# Anderson's bound from overlapping clusters, with boundary terms: the π electrons of the pentadienyl radical with its C3–C4–C5–H11 dihedral at 20°

The pentadienyl radical (C₅H₇, SMILES C=C[CH]C=C, with its heavy atoms numbered from the left), turned about its C4–C5 bond so that the dihedral C3–C4–C5–H11 is 20° (from 0°). Bond lengths in Å: C1–C2, C4–C5 1.35; C3–C4 1.40. We keep 5 electrons in 5 atom-centred combinations of ROHF/6-31G orbitals of the doublet, and freeze the other 32. They are 1 = p(C1), 2 = p(C2), 3 = p(C3), 4 = p(C4), 5 = p(C5). Only the Coulomb integrals (pp|qq) are kept, and the mean field of the others is included in h. Off-diagonal elements of h that are smaller than 30 millihartree are dropped.

H = Σ h_pq E_pq + ½ Σ (pq|rs) (E_pq E_rs − δ_qr E_ps), where E_pq = a†_p↑ a_q↑ + a†_p↓ a_q↓. It is defined by these rounded integrals, in units of 5 millihartree, with h_pq = h_qp and (pq|rs) = (qp|rs) = (rs|pq). Any others are zero.
h11 = −228, h22 = −269, h33 = −281, h44 = −269, h55 = −228, h12 = −29, h23 = −28, h34 = −28, h45 = −29
(11|11) = 118, (11|22) = 65, (11|33) = 41, (11|44) = 28, (11|55) = 21, (22|22) = 126, (22|33) = 64, (22|44) = 41, (22|55) = 28, (33|33) = 121, (33|44) = 64, (33|55) = 41, (44|44) = 126, (44|55) = 65, (55|55) = 117

Proved bounds are rounded outwards, and the gaps between them come from the printed numbers. Means, estimates and other approximate numbers below are rounded one at a time, so a list of them can miss its exact total in the last digit, and one that shows as zero may just be small. The bounds and gains that are used to compare choices come from unrounded coefficients, so a proof with rounded ones can differ from them. Choices that are combined are tuned again together, so their gains do not simply add.

The aim is to bound the lowest energy E of 5 electrons from below. If H is a sum of terms H_c on small clusters, and each has the lowest level e_c, then every H_c − e_c is a sum of squares, and E ≥ Σ e_c. Let z1 = E_11 − 1 be the excess of electrons in orbital 1, S1 its spin, T12 = E_12 + E_21 a hop and P12 = (E_12² + E_21²)/2 a pair hop, and so on.

## A trial state

For an upper bound use a Gutzwiller state ψ. Start from the determinant with these molecular orbitals, given as unnormalized combinations of orbitals 1 to 5:
two electrons in each of (−3, 1, 10, 16, 20) and (20, 16, 10, 0, −3)
one up electron in (−13, 2, 20, 2, −13)
Expand it in occupations of the original orbitals, and multiply each term by g_p for every doubly occupied p, with g = (0.45, 0.85, 0.6, 0.85, 0.45).
Summing exactly over its determinants gives ⟨z⟩ ≈ (0.03, −0.04, 0.00, −0.03, 0.03) and E ≤ −914.35.

## Making H short-ranged

Choose a few clusters so that every hop and exchange integral lies in one, preferring those whose couplings are strong and share an orbital: A = {1, 2, 3}, B = {2, 3, 4} and C = {3, 4, 5}. We allow at most four clusters of three orbitals, and stop sooner if an extra one would add little in that respect.
In terms of the z, H has the constant −817, the linear terms −14 z1 − 8 z2 − 10.5 z3 − 8 z4 − 14.5 z5, and the repulsion ½ Σ J_pq z_p z_q, with J_pq = (pp|qq). The repulsion reaches beyond the clusters, so split it into a part that fits inside them and a long-ranged part W(z) that is a sum of squares when the charges add up to zero. The more is kept inside, the less is lost with W. Tuned numerically for clusters that share each term equally, and rounded, the part inside is
29.5 z1² + 21.9 z2² + 11.6 z3² + 19.8 z4² + 29.2 z5² − 5.4 z1 z2 − 27.4 z1 z3 − 13.5 z2 z3 + 6.4 z2 z4 − 15.6 z3 z4 − 28.2 z3 z5 − 7.1 z4 z5
Exact elimination shows that the rest, W, is nonnegative for charges that add up to zero. So W(z − m) ≥ 0 for m = (0, 0, 0, 0, 0), which is near ⟨z⟩ and has the same sum as z. Dropping that square leaves W(z) − W(z − m), which has at most a constant and terms that are linear in z. Since Σ z = 0, we can also take a tuned chemical potential μ = −12.6 from every linear term and put it in the constant, which matters because the number of electrons in a cluster is not fixed. Then
H ≥ −817 − 1.4 z1 + 4.6 z2 + 2.1 z3 + 4.6 z4 − 1.9 z5 + 29.5 z1² + 21.9 z2² + 11.6 z3² + 19.8 z4² + 29.2 z5² − 5.4 z1 z2 − 27.4 z1 z3 − 13.5 z2 z3 + 6.4 z2 z4 − 15.6 z3 z4 − 28.2 z3 z5 − 7.1 z4 z5 − 29 T12 − 28 T23 − 28 T34 − 29 T45

## Equal shares

Divide each term about equally among the clusters that contain it:
HA = −1.4 z1 + 2.3 z2 + 0.7 z3 + 29.5 z1² + 10.9 z2² + 3.9 z3² − 5.4 z1 z2 − 29 T12 − 27.4 z1 z3 − 6.8 z2 z3 − 14 T23
HB = 2.3 z2 + 0.7 z3 + 2.3 z4 + 11 z2² + 3.9 z3² + 9.9 z4² − 6.7 z2 z3 − 14 T23 + 6.4 z2 z4 − 7.8 z3 z4 − 14 T34
HC = 0.7 z3 + 2.3 z4 − 1.9 z5 + 3.8 z3² + 9.9 z4² + 29.2 z5² − 7.8 z3 z4 − 14 T34 − 28.2 z3 z5 − 7.1 z4 z5 − 29 T45

| cluster | lowest level, rounded down, with its three best numbers of electrons |
| --- | --- |
| A | −44.34 with 2 (singlet); −44.34 with 3 (doublet); −44.1 with 4 (singlet) |
| B | −25.92 with 2 (singlet); −28.63 with 3 (doublet); −22.27 with 4 (singlet) |
| C | −44.32 with 2 (singlet); −44.24 with 3 (doublet); −44.29 with 4 (singlet) |

So E ≥ −817 − 44.34 − 28.63 − 44.32 = −934.29.

## Where the clusters disagree

The bound can be low because we dropped a square, or because the separate ground states of the clusters fail to fit together into one state of all the electrons. To fit, they must at least agree about the orbitals that they share. We compare seven types of operator on those orbitals: charges, squared charges, products of charges, hops, spin couplings, pair hops and hops times charges, by which we mean (z_p + z_q) T_pq. Here are the means in those ground states, for up to three operators of each type, on which they differ most.

| operator | in each cluster | in ψ |
| --- | --- | --- |
| z2 | 0.02 in A, −0.01 in B | −0.04 |
| z3 | −0.81 in A, 0.02 in B, −0.81 in C | 0.00 |
| z2² | 0.40 in A, 0.27 in B | 0.34 |
| z3² | 0.82 in A, 0.38 in B, 0.81 in C | 0.26 |
| z4² | 0.27 in B, 0.40 in C | 0.34 |
| z2 z3 | −0.14 in A, −0.19 in B | −0.10 |
| T23 | 0.86 in A, 1.35 in B | 0.96 |
| S2·S3 | −0.05 in A, −0.27 in B | −0.15 |
| P23 | 0.04 in A, 0.19 in B | 0.10 |
| (z2 + z3) T23 | −0.49 in A, 0.01 in B | −0.02 |
| z3 z4 | −0.19 in B, −0.13 in C | −0.09 |
| T34 | 1.35 in B, 0.87 in C | 0.91 |
| S3·S4 | −0.27 in B, −0.05 in C | −0.14 |
| P34 | 0.19 in B, 0.04 in C | 0.09 |
| (z3 + z4) T34 | 0.01 in B, −0.50 in C | −0.02 |

Adding x times an operator to one cluster and taking it from another leaves the sum unchanged. To first order it raises the bound by x times the difference of the means, so it should be added where its mean is larger. But that holds only until another level of a cluster becomes its lowest, which can be almost at once, as tuning μ tends to leave two levels nearly tied. So the means are only a guide. Even operators that aren't in H can be moved.

Here is the bound when some types of operator may be moved in the best way, with μ and the split of the repulsion tuned again each time (computed, not proved). With exactly equal shares it is about −934.13, and all the types together would give about −919.64. To find which of them matter, add them one at a time, best first. Stop at four, or once all the rest would gain less than 1 millihartree or 8% of the remaining gap to the upper bound. Besides rounding, two things can make a proof fall short of these bounds: its tuning favours small coefficients, and leaves W a safety margin.

Alone: charges, −934.01; squared charges, −928.12; products of charges, −932.79; hops, −929.59; spin couplings, −930.94; pair hops, −932.11; hops times charges, −934.05. Take the squared charges.

Adding next: charges, −928.06; products of charges, −926.98; hops, −921.07; spin couplings, −925.13; pair hops, −926.41; hops times charges, −928.07. Take the hops.

Adding next: charges, −920.77; products of charges, −920.06; spin couplings, −920.93; pair hops, −920.71; hops times charges, −920.89. Take the products of charges.

## A second bound

Tuned again for that choice, and rounded, the part inside is
47.7 z1² + 44.2 z2² + 0.7 z3² + 45.7 z4² + 48.7 z5² + 35.5 z1 z2 − 29.5 z1 z3 − 14.5 z2 z3 + 5 z2 z4 − 13 z3 z4 − 28 z3 z5 + 38.5 z4 z5
Exact elimination shows that the new W is also nonnegative for charges that add up to zero. With the same m, and μ = −12.3,
H ≥ −817 − 1.7 z1 + 4.3 z2 + 1.8 z3 + 4.3 z4 − 2.2 z5 + 47.7 z1² + 44.2 z2² + 0.7 z3² + 45.7 z4² + 48.7 z5² + 35.5 z1 z2 − 29.5 z1 z3 − 14.5 z2 z3 + 5 z2 z4 − 13 z3 z4 − 28 z3 z5 + 38.5 z4 z5 − 29 T12 − 28 T23 − 28 T34 − 29 T45

Letting the squared charges, hops and products of charges move, and rounding, gives
HA = −1.7 z1 + 2.1 z2 + 0.6 z3 + 47.7 z1² + 41.7 z2² + 0.1 z3² + 35.5 z1 z2 − 29 T12 − 29.5 z1 z3 − 15.6 z2 z3 − 27.6 T23
HB = 2.2 z2 + 0.6 z3 + 2.1 z4 + 2.5 z2² + 0.7 z3² + 2.4 z4² + 1.1 z2 z3 − 0.4 T23 + 5 z2 z4 + z3 z4 − 0.4 T34
HC = 0.6 z3 + 2.2 z4 − 2.2 z5 − 0.1 z3² + 43.3 z4² + 48.7 z5² − 14 z3 z4 − 27.6 T34 − 28 z3 z5 + 38.5 z4 z5 − 29 T45

| cluster | lowest level, rounded down, with its three best numbers of electrons |
| --- | --- |
| A | −51.13 with 2 (singlet); −51.16 with 3 (doublet); −51.13 with 4 (singlet) |
| B | −0.69 with 2 (singlet); −0.7 with 3 (doublet); 0.89 with 4 (singlet) |
| C | −51.07 with 2 (singlet); −51.3 with 3 (doublet); −51.32 with 4 (singlet) |

So E ≥ −817 − 51.16 − 0.7 − 51.32 = −920.18.

The lower bound is at most 5.83 below the upper bound. Evaluating each nonnegative part in ψ shows where that slack lies.

| part | slack |
| --- | --- |
| the dropped square W(z − m) | 0.33 |
| cluster A, above its lowest level | 1.68 |
| cluster B, above its lowest level | 1.37 |
| cluster C, above its lowest level | 2.45 |

## Result

So −920.18 ≤ E ≤ −914.35 is proved for this Hamiltonian. The window is 5.83 wide (about 29 millihartree). Diagonalizing in floating point gives E ≈ −916.23, which isn't part of the proof.

# The same method for the π and unpaired electrons of the pentadienyl radical with its C3–C4–C5–H11 dihedral at 65°

The pentadienyl radical (C₅H₇, SMILES C=C[CH]C=C, with its heavy atoms numbered from the left), turned about its C4–C5 bond so that the dihedral C3–C4–C5–H11 is 65° (from 0°). Bond lengths in Å: C1–C2 1.35; C3–C4 1.40. We keep 5 electrons in 5 atom-centred combinations of ROHF/6-31G orbitals of the doublet, and freeze the other 32. They are 1 = p(C1), 2 = p(C2), 3 = p(C3), 4 = p(C4), 5 = p(C5). Only the Coulomb integrals (pp|qq) are kept, and the mean field of the others is included in h. Off-diagonal elements of h that are smaller than 30 millihartree are dropped.

H = Σ h_pq E_pq + ½ Σ (pq|rs) (E_pq E_rs − δ_qr E_ps), where E_pq = a†_p↑ a_q↑ + a†_p↓ a_q↓. It is defined by these rounded integrals, in units of 5 millihartree, with h_pq = h_qp and (pq|rs) = (qp|rs) = (rs|pq). Any others are zero.
h11 = −229, h22 = −270, h33 = −282, h44 = −266, h55 = −230, h12 = −29, h23 = −28, h34 = −30, h45 = −12
(11|11) = 119, (11|22) = 65, (11|33) = 40, (11|44) = 28, (11|55) = 22, (22|22) = 126, (22|33) = 63, (22|44) = 41, (22|55) = 29, (33|33) = 122, (33|44) = 65, (33|55) = 44, (44|44) = 123, (44|55) = 63, (55|55) = 108

The aim is to bound the lowest energy E of 5 electrons from below.

## A trial state

For an upper bound use a Gutzwiller state ψ. Start from the determinant with these molecular orbitals, given as unnormalized combinations of orbitals 1 to 5:
two electrons in each of (−2, 4, 16, 20, 9) and (20, 13, 3, −2, −2)
one up electron in (3, −1, −7, −3, 20)
Expand it in occupations of the original orbitals, and multiply each term by g_p for every doubly occupied p, with g = (0.45, 0.9, 0.8, 0.5, 0.35).
Summing exactly over its determinants gives ⟨z⟩ ≈ (0.07, −0.05, 0.01, −0.04, 0.01) and E ≤ −901.54.

## Making H short-ranged

Choose a few clusters so that every hop and exchange integral lies in one, preferring those whose couplings are strong and share an orbital: A = {1, 2, 3}, B = {2, 3, 4} and C = {3, 4, 5}. We allow at most four clusters of three orbitals, and stop sooner if an extra one would add little in that respect.
In terms of the z, H has the constant −817, the linear terms −14.5 z1 − 9 z2 − 9 z3 − 7.5 z4 − 18 z5, and the repulsion ½ Σ J_pq z_p z_q, with J_pq = (pp|qq). The repulsion reaches beyond the clusters, so split it into a part that fits inside them and a long-ranged part W(z) that is a sum of squares when the charges add up to zero. Tuned numerically for clusters that share each term equally, and rounded, the part inside is
34.3 z1² + 18.7 z2² + 12.2 z3² + 52.3 z4² + 41.7 z5² − 2.7 z1 z2 − 32.2 z1 z3 − 23 z2 z3 + 2.3 z2 z4 + 8.5 z3 z4 − 10.2 z3 z5 + 43.5 z4 z5
Exact elimination shows that the rest, W, is nonnegative for charges that add up to zero. So W(z − m) ≥ 0 for m = (0.1, −0.1, 0, 0, 0), which is near ⟨z⟩ and has the same sum as z. Dropping that square leaves W(z) − W(z − m), which has at most a constant and terms that are linear in z. Since Σ z = 0, we can also take a tuned chemical potential μ = −13.1 from every linear term and put it in the constant, which matters because the number of electrons in a cluster is not fixed. Then
H ≥ −817.018 − 3.13 z1 + 2.01 z2 + 2.72 z3 + 4.53 z4 − 5.6 z5 + 34.3 z1² + 18.7 z2² + 12.2 z3² + 52.3 z4² + 41.7 z5² − 2.7 z1 z2 − 32.2 z1 z3 − 23 z2 z3 + 2.3 z2 z4 + 8.5 z3 z4 − 10.2 z3 z5 + 43.5 z4 z5 − 29 T12 − 28 T23 − 30 T34 − 12 T45

## Equal shares

Divide each term about equally among the clusters that contain it:
HA = −3.13 z1 + z2 + 0.9 z3 + 34.3 z1² + 9.3 z2² + 4.1 z3² − 2.7 z1 z2 − 29 T12 − 32.2 z1 z3 − 11.5 z2 z3 − 14 T23
HB = 1.01 z2 + 0.9 z3 + 2.3 z4 + 9.4 z2² + 4.1 z3² + 26.1 z4² − 11.5 z2 z3 − 14 T23 + 2.3 z2 z4 + 4.3 z3 z4 − 15 T34
HC = 0.92 z3 + 2.23 z4 − 5.6 z5 + 4 z3² + 26.2 z4² + 41.7 z5² + 4.2 z3 z4 − 15 T34 − 10.2 z3 z5 + 43.5 z4 z5 − 12 T45

| cluster | lowest level, rounded down, with its three best numbers of electrons |
| --- | --- |
| A | −43.75 with 2 (singlet); −43.77 with 3 (doublet); −43.77 with 4 (singlet) |
| B | −22.92 with 2 (singlet); −27.49 with 3 (doublet); −20.74 with 4 (singlet) |
| C | −18.65 with 2 (singlet); −24.86 with 3 (doublet); −21.27 with 4 (singlet) |

So E ≥ −817.018 − 43.77 − 27.49 − 24.86 = −913.138.

## Where the clusters disagree

The bound can be low because we dropped a square, or because the separate ground states of the clusters fail to fit together into one state of all the electrons. Here are the means in those ground states, for up to three operators of each type, on which they differ most.

| operator | in each cluster | in ψ |
| --- | --- | --- |
| z2 | −0.07 in A, 0.00 in B | −0.05 |
| z3 | 0.82 in A, 0.01 in B, 0.00 in C | 0.01 |
| z4 | −0.02 in B, −0.05 in C | −0.04 |
| z2² | 0.41 in A, 0.21 in B | 0.33 |
| z3² | 0.82 in A, 0.36 in B, 0.24 in C | 0.32 |
| z4² | 0.23 in B, 0.35 in C | 0.30 |
| T23 | 0.88 in A, 1.24 in B | 0.65 |
| S2·S3 | −0.05 in A, −0.28 in B | −0.05 |
| P23 | 0.04 in A, 0.17 in B | 0.05 |
| (z2 + z3) T23 | 0.47 in A, 0.01 in B | −0.01 |
| T34 | 1.37 in B, 1.48 in C | 1.67 |
| S3·S4 | −0.32 in B, −0.38 in C | −0.46 |
| P34 | 0.19 in B, 0.22 in C | 0.24 |
| (z3 + z4) T34 | −0.01 in B, −0.03 in C | −0.03 |

Here is the bound when some types of operator may be moved in the best way, with μ and the split of the repulsion tuned again each time (computed, not proved). With exactly equal shares it is about −913.07, and all the types together would give about −904.87.

Alone: charges, −912.81; squared charges, −908.38; products of charges, −912.82; hops, −912.16; spin couplings, −912.18; pair hops, −912.36; hops times charges, −912.91. Take the squared charges.

Adding next: charges, −908.31; products of charges, −907.87; hops, −906.45; spin couplings, −907.86; pair hops, −907.56; hops times charges, −908.36. Take the hops.

Adding next: charges, −906.18; products of charges, −905.83; spin couplings, −906.05; pair hops, −906.37; hops times charges, −906.35. Take the products of charges.

Adding next: charges, −905.60; spin couplings, −905.31; pair hops, −905.79; hops times charges, −905.72. Take the spin couplings.

## A second bound

Tuned again for that choice, and rounded, the part inside is
57.1 z1² + 53.6 z2² + 0.1 z3² + 35.9 z4² + 34.4 z5² + 53.2 z1 z2 − 23.3 z1 z3 − 7.3 z2 z3 + 6 z2 z4 − 21.5 z3 z4 − 36.5 z3 z5 + 17.8 z4 z5
Exact elimination shows that the new W is also nonnegative for charges that add up to zero. With the same m, and μ = −11.8,
H ≥ −817 − 3.4 z1 + 2.1 z2 + 2.1 z3 + 3.6 z4 − 6.9 z5 + 57.1 z1² + 53.6 z2² + 0.1 z3² + 35.9 z4² + 34.4 z5² + 53.2 z1 z2 − 23.3 z1 z3 − 7.3 z2 z3 + 6 z2 z4 − 21.5 z3 z4 − 36.5 z3 z5 + 17.8 z4 z5 − 29 T12 − 28 T23 − 30 T34 − 12 T45

Letting the squared charges, hops, products of charges and spin couplings move, and rounding, gives
HA = −3.4 z1 + 1.1 z2 + 0.7 z3 + 57.1 z1² + 53.4 z2² + z3² + 53.2 z1 z2 − 29 T12 − 23.3 z1 z3 − 11.9 z2 z3 − 25.5 T23 − 6.7 S2·S3
HB = z2 + 0.7 z3 + 1.8 z4 + 0.2 z2² − 0.3 z3² − z4² + 4.6 z2 z3 − 2.5 T23 + 6.7 S2·S3 + 6 z2 z4 + 6.7 z3 z4 − 1.9 T34 + 15.2 S3·S4
HC = 0.7 z3 + 1.8 z4 − 6.9 z5 − 0.6 z3² + 36.9 z4² + 34.4 z5² − 28.2 z3 z4 − 28.1 T34 − 15.2 S3·S4 − 36.5 z3 z5 + 17.8 z4 z5 − 12 T45

| cluster | lowest level, rounded down, with its three best numbers of electrons |
| --- | --- |
| A | −45.45 with 2 (singlet); −45.45 with 3 (doublet); −45.45 with 4 (singlet) |
| B | −15.48 with 2 (singlet); −15.53 with 3 (doublet); −13.47 with 4 (singlet) |
| C | −25.85 with 2 (singlet); −27.35 with 3 (doublet); −27.37 with 4 (singlet) |

So E ≥ −817 − 45.45 − 15.53 − 27.37 = −905.35.

The lower bound is at most 3.81 below the upper bound.

| part | slack |
| --- | --- |
| the dropped square W(z − m) | 0.00 |
| cluster A, above its lowest level | 0.97 |
| cluster B, above its lowest level | 1.07 |
| cluster C, above its lowest level | 1.77 |

## Result

So −905.35 ≤ E ≤ −901.54 is proved for this Hamiltonian. The window is 3.81 wide (about 19 millihartree). Diagonalizing in floating point gives E ≈ −902.66, which isn't part of the proof.

# The same method for two Ga–H σ bonds and one empty orbital of gallane with its Ga–H2, Ga–H3 and Ga–H4 bonds stretched to 1.80 Å

Gallane (GaH₃, SMILES [GaH3]), with its Ga–H2, Ga–H3 and Ga–H4 bonds stretched from 1.57 to 1.80 Å. We keep 4 electrons in 5 atom-centred combinations of RHF/def2-SVP orbitals, and freeze the other 30. They are 1 = sp(Ga→H2), 2 = s(H2), 3 = sp(Ga→H4), 4 = s(H4), 5 = p(Ga). Only the Coulomb integrals (pp|qq) and the larger exchange integrals (pq|pq) are kept, and the mean field of the others is included in h. Off-diagonal elements of h that are smaller than 30 millihartree are dropped.

H = Σ h_pq E_pq + ½ Σ (pq|rs) (E_pq E_rs − δ_qr E_ps), where E_pq = a†_p↑ a_q↑ + a†_p↓ a_q↓. It is defined by these rounded integrals, in units of 10 millihartree, with h_pq = h_qp and (pq|rs) = (qp|rs) = (rs|pq). Any others are zero.
h11 = −112, h22 = −123, h33 = −112, h44 = −123, h55 = −99, h12 = −21, h13 = −9, h34 = −21
(11|11) = 40, (11|22) = 34, (11|33) = 31, (11|44) = 23, (11|55) = 31, (22|22) = 73, (22|33) = 23, (22|44) = 17, (22|55) = 24, (33|33) = 40, (33|44) = 34, (33|55) = 31, (44|44) = 73, (44|55) = 24, (55|55) = 32
(13|13) = 3, (15|15) = 4, (35|35) = 4

The aim is to bound the lowest energy E of 4 electrons from below.

## A trial state

For an upper bound use a Gutzwiller state ψ. Start from the determinant with these molecular orbitals, given as unnormalized combinations of orbitals 1 to 5:
two electrons in each of (14, 20, 2, −1, 0) and (2, −1, 14, 20, 0)
Expand it in occupations of the original orbitals, and multiply each term by g_p for every doubly occupied p, with g = (1, 0.6, 1, 0.6, 0.65).
Summing exactly over its determinants gives ⟨z⟩ ≈ (−0.08, 0.08, −0.08, 0.08, −1.00) and E ≤ −376.00.

## Making H short-ranged

Choose a few clusters so that every hop and exchange integral lies in one, preferring those whose couplings are strong and share an orbital: A = {1, 2, 3}, B = {1, 2, 5}, C = {1, 3, 4} and D = {1, 3, 5}. We allow at most four clusters of three orbitals, and stop sooner if an extra one would add little in that respect.
In terms of the z, H has the constant −302.5, the linear terms 23.5 z1 + 11.5 z2 + 23.5 z3 + 11.5 z4 + 23 z5, and the repulsion ½ Σ J_pq z_p z_q, with J_pq = (pp|qq) − ½ (pq|pq) for p ≠ q and J_pp = (pp|pp). An exchange integral also contributes (pq|pq)(P_pq − 2 S_p·S_q). The repulsion reaches beyond the clusters, so split it into a part that fits inside them and a long-ranged part W(z) that is a sum of squares when the charges add up to zero. Tuned numerically for clusters that share each term equally, and rounded, the part inside is
0.6 z1² + 27.6 z2² + 0.4 z3² + 23.3 z4² + 4.3 z5² + 5.8 z1 z2 − 6.5 z1 z3 − 5.3 z1 z4 − 0.7 z1 z5 − 1.7 z2 z3 + 5.3 z2 z5 + 1.4 z3 z4 − 1.9 z3 z5
Exact elimination shows that the rest, W, is nonnegative for charges that add up to zero. So W(z − m) ≥ 0 for m = (−0.1, 0.1, −0.1, 0.1, −1), which is near ⟨z⟩ and has the same sum as z. Dropping that square leaves W(z) − W(z − m), which has at most a constant and terms that are linear in z. Since Σ z = −1, we can also take a tuned chemical potential μ = −9.1 from every linear term and put it in the constant, which matters because the number of electrons in a cluster is not fixed. Then
H ≥ −306.893 + 1.07 z1 + 0.09 z2 − 0.09 z3 − 5.15 z4 + 6.91 z5 + 0.6 z1² + 27.6 z2² + 0.4 z3² + 23.3 z4² + 4.3 z5² + 5.8 z1 z2 − 6.5 z1 z3 − 5.3 z1 z4 − 0.7 z1 z5 − 1.7 z2 z3 + 5.3 z2 z5 + 1.4 z3 z4 − 1.9 z3 z5 − 21 T12 − 9 T13 − 6 S1·S3 + 3 P13 − 8 S1·S5 + 4 P15 − 21 T34 − 8 S3·S5 + 4 P35

## Equal shares

Divide each term about equally among the clusters that contain it:
HA = 0.3 z1 + 0.1 z1² + 13.8 z2² + 0.1 z3² + 2.9 z1 z2 − 10.5 T12 − 2.2 z1 z3 − 3 T13 − 2 S1·S3 + P13 − 1.7 z2 z3
HB = 0.3 z1 + 0.09 z2 + 3.5 z5 + 0.1 z1² + 13.8 z2² + 2.1 z5² + 2.9 z1 z2 − 10.5 T12 − 0.3 z1 z5 − 4 S1·S5 + 2 P15 + 5.3 z2 z5
HC = 0.3 z1 − 5.15 z4 + 0.1 z1² + 0.1 z3² + 23.3 z4² − 2.2 z1 z3 − 3 T13 − 2 S1·S3 + P13 − 5.3 z1 z4 + 1.4 z3 z4 − 21 T34
HD = 0.17 z1 − 0.09 z3 + 3.41 z5 + 0.3 z1² + 0.2 z3² + 2.2 z5² − 2.1 z1 z3 − 3 T13 − 2 S1·S3 + P13 − 0.4 z1 z5 − 4 S1·S5 + 2 P15 − 1.9 z3 z5 − 8 S3·S5 + 4 P35

| cluster | lowest level, rounded down, with its three best numbers of electrons |
| --- | --- |
| A | −16.89 with 2 (singlet); −16.84 with 3 (doublet); −16.86 with 4 (singlet) |
| B | −18.09 with 2 (singlet); −16.32 with 3 (doublet); −11.03 with 4 (singlet) |
| C | −33.04 with 2 (singlet); −32.97 with 3 (doublet); −32.99 with 4 (singlet) |
| D | −5.19 with 0 (singlet); −5.23 with 1 (doublet); −5.48 with 2 (singlet) |

So E ≥ −306.893 − 16.89 − 18.09 − 33.04 − 5.48 = −380.393.

## Where the clusters disagree

The bound can be low because we dropped a square, or because the separate ground states of the clusters fail to fit together into one state of all the electrons. Here are the means in those ground states, for up to three operators of each type, on which they differ most.

| operator | in each cluster | in ψ |
| --- | --- | --- |
| z1 | −0.05 in A, −0.16 in B, −0.98 in C, 0.06 in D | −0.08 |
| z2 | −0.01 in A, 0.16 in B | 0.08 |
| z3 | −0.94 in A, −0.04 in C, −0.17 in D | −0.08 |
| z1² | 0.39 in A, 0.40 in B, 0.98 in C, 0.51 in D | 0.39 |
| z2² | 0.36 in A, 0.40 in B | 0.38 |
| z3² | 0.94 in A, 0.38 in C, 0.51 in D | 0.39 |
| z1 z2 | −0.35 in A, −0.40 in B | −0.37 |
| T12 | 1.87 in A, 1.92 in B | 1.90 |
| (z1 + z2) T12 | −0.05 in A, 0.00 in B | 0.00 |
| z1 z3 | 0.00 in A, 0.02 in C, −0.40 in D | −0.01 |
| T13 | 0.48 in A, 0.25 in C, 1.88 in D | 0.38 |
| S1·S3 | −0.01 in A, 0.00 in C, −0.37 in D | −0.01 |
| P13 | 0.00 in A, 0.00 in C, 0.44 in D | 0.02 |
| (z1 + z3) T13 | −0.33 in A, −0.18 in C, 0.00 in D | −0.04 |
| z1 z5 | 0.16 in B, −0.17 in D | 0.08 |
| P15 | −0.01 in B, −0.25 in D | 0.00 |

Here is the bound when some types of operator may be moved in the best way, with μ and the split of the repulsion tuned again each time (computed, not proved). With exactly equal shares it is about −380.25, and all the types together would give about −376.37.

Alone: charges, −379.19; squared charges, −379.83; products of charges, −379.97; hops, −378.65; spin couplings, −379.34; pair hops, −379.42; hops times charges, −380.24. Take the hops.

Adding next: charges, −377.40; squared charges, −377.61; products of charges, −378.54; spin couplings, −377.97; pair hops, −378.49; hops times charges, −378.58. Take the charges.

Adding next: squared charges, −376.80; products of charges, −376.91; spin couplings, −376.94; pair hops, −377.16; hops times charges, −377.39. Take the squared charges.

Adding next: products of charges, −376.77; spin couplings, −376.56; pair hops, −376.75; hops times charges, −376.79. Take the spin couplings.

## A second bound

Tuned again for that choice, and rounded, the part inside is
5.3 z1² + 28.4 z2² + 4.6 z3² + 27.5 z4² + 0.9 z5² + 11.3 z1 z2 − 0.5 z1 z3 − 0.6 z1 z4 − 0.7 z1 z5 − 0.4 z2 z3 + z2 z5 + 9.6 z3 z4 − 1.4 z3 z5
Exact elimination shows that the new W is also nonnegative for charges that add up to zero. With the same m, and μ = −13.7,
H ≥ −305.211 + 6.19 z1 + 0.91 z2 + 5.5 z3 − 0.1 z4 + 5.19 z5 + 5.3 z1² + 28.4 z2² + 4.6 z3² + 27.5 z4² + 0.9 z5² + 11.3 z1 z2 − 0.5 z1 z3 − 0.6 z1 z4 − 0.7 z1 z5 − 0.4 z2 z3 + z2 z5 + 9.6 z3 z4 − 1.4 z3 z5 − 21 T12 − 9 T13 − 6 S1·S3 + 3 P13 − 8 S1·S5 + 4 P15 − 21 T34 − 8 S3·S5 + 4 P35

Letting the hops, charges, squared charges and spin couplings move, and rounding, gives
HA = 5.1 z1 − 0.3 z2 + 3.9 z1² + 14.2 z2² + 5.7 z1 z2 − 16.6 T12 + 6.8 S1·S2 − 0.2 z1 z3 − 4.3 T13 − 2.9 S1·S3 + P13 − 0.4 z2 z3
HB = 1.3 z1 + 1.21 z2 + 0.3 z5 + 1.1 z1² + 14.2 z2² − 0.7 z5² + 5.6 z1 z2 − 4.4 T12 − 6.8 S1·S2 − 0.3 z1 z5 − 4 S1·S5 + 2 P15 + z2 z5
HC = 6.3 z3 − 0.1 z4 + 3.9 z3² + 27.5 z4² − 0.2 z1 z3 − 4.6 T13 − 3.1 S1·S3 + P13 − 0.6 z1 z4 + 9.6 z3 z4 − 21 T34
HD = −0.21 z1 − 0.8 z3 + 4.89 z5 + 0.3 z1² + 0.7 z3² + 1.6 z5² − 0.1 z1 z3 − 0.1 T13 + P13 − 0.4 z1 z5 − 4 S1·S5 + 2 P15 − 1.4 z3 z5 − 8 S3·S5 + 4 P35

| cluster | lowest level, rounded down, with its three best numbers of electrons |
| --- | --- |
| A | −31.74 with 2 (singlet); −31.71 with 3 (doublet); −31.71 with 4 (singlet) |
| B | −2.74 with 1 (doublet); −2.79 with 2 (singlet); −2.84 with 3 (doublet) |
| C | −33.66 with 2 (singlet); −33.6 with 3 (doublet); −33.57 with 4 (singlet) |
| D | −3.29 with 1 (doublet); −3.35 with 2 (singlet); −3.32 with 3 (doublet) |

So E ≥ −305.211 − 31.74 − 2.84 − 33.66 − 3.35 = −376.801.

The lower bound is at most 0.81 below the upper bound.

| part | slack |
| --- | --- |
| the dropped square W(z − m) | 0.04 |
| cluster A, above its lowest level | 0.06 |
| cluster B, above its lowest level | 0.21 |
| cluster C, above its lowest level | 0.12 |
| cluster D, above its lowest level | 0.37 |
| rounding of the total and of the rows above | 0.01 |

## Result

So, rounding outwards, −376.81 ≤ E ≤ −376.00 is proved for this Hamiltonian. The window is 0.81 wide (about 8.1 millihartree). Diagonalizing in floating point gives E ≈ −376.16, which isn't part of the proof.